Ground state of 5 logarithmic charges on the interval (−1, 3) beside 3 fixed charges

5 classical unit charges move on the interval (−1, 3), with the pair energy −ln|x − x′|. Each also has the energy U(x) = −3 ln|x + 1| − 5 ln|x| − (3/2) ln|x − 3|, from a charge 3 fixed at −1, a charge 5 fixed at 0 and a charge 3/2 fixed at 3. Find the lowest energy E₀, and how many charges lie on each side of 0.

Bounds, including the cost of any other n, are rounded outwards (lower ones down, upper ones up). Gaps come from the printed bounds.

With the order fixed, and the number n of charges left of 0, every term is convex, so the energy lies above its tangent plane and a stationary point is that sector's minimum. Following Stieltjes, let y = Π(x − x_i). The force on x_i from the other mobile charges is y″/(2y′), and must equal U′ = −3/(x + 1) − 5/x − (3/2)/(x − 3). So (x³ − 2x² − 3x)y″ + (19x² − 35x − 30)y′ vanishes at all 5 zeros of y, and is a multiple of y. The leading power fixes the factor as 115x + λ, with λ still free.

Moving 115xy to the left leaves a tridiagonal eigenvalue problem for λ:
1 ↦ −115x
x ↦ −96x² − 35x − 30
x² ↦ −75x³ − 74x² − 66x
x³ ↦ −52x⁴ − 117x³ − 108x²
x⁴ ↦ −27x⁵ − 164x⁴ − 156x³
x⁵ ↦ −215x⁵ − 210x⁴
The leading minors of λ minus this matrix, by the three-term recursion, are
λ
λ² + 35λ − 3450
λ³ + 109λ² − 7196λ − 255300
λ⁴ + 226λ³ − 2543λ² − 1380732λ − 1925100
λ⁵ + 390λ⁴ + 26409λ³ − 2681992λ² − 169991196λ + 1755277200
λ⁶ + 605λ⁵ + 104589λ⁴ + 1714523λ³ − 732200666λ² − 26964079500λ + 388299915000

The last has 6 real roots. Each gives a y with a different n, as isolating its zeros in interval arithmetic shows, so every sector is covered. Σx and E use the unrounded zeros.
λ | Σx | zeros | n | E, at least
−294.702 | −2.952 | −0.865, −0.743, −0.603, −0.45, −0.291 | 5 | 34.7560
−209.481 | 0.204 | −0.841, −0.697, −0.531, −0.35, 2.623 | 4 | 12.5444
−130.438 | 3.132 | −0.807, −0.632, −0.428, 2.265, 2.735 | 3 | −4.4850
−57.13 | 5.847 | −0.758, −0.533, 1.912, 2.436, 2.79 | 2 | −16.7490
11.167 | 8.377 | −0.675, 1.58, 2.118, 2.53, 2.823 | 1 | −24.4942
75.584 | 10.762 | 1.28, 1.803, 2.241, 2.593, 2.846 | 0 | −27.787809
Each sector attains its E, so −27.787809 ≤ E₀ ≤ −27.787808, with n = 0. Any other n costs at least 3.2 more. For n = 0, y ≈ x⁵ − 10.76x⁴ + 45.55x³ − 94.57x² + 96.12x − 38.15.

Cluster bounds, for comparison. Averaging over all subsets of m charges, E is 20/(m(m − 1)) times the mean energy of a subset in the weaker field tU, with t = (m − 1)/4. The same equation gives a subset's minimum. The last column is the gap per pair, relative to the unit coupling.
m | t | best positions | minimum | factor | lower bound | gap
2 | 1/4 | 1.555, 2.749 | −3.30753 | 10 | −33.076 | 53%
3 | 1/2 | 1.411, 2.243, 2.802 | −9.03263 | 10/3 | −30.109 | 23%
4 | 3/4 | 1.332, 1.97, 2.478, 2.829 | −17.20485 | 5/3 | −28.675 | 8.9%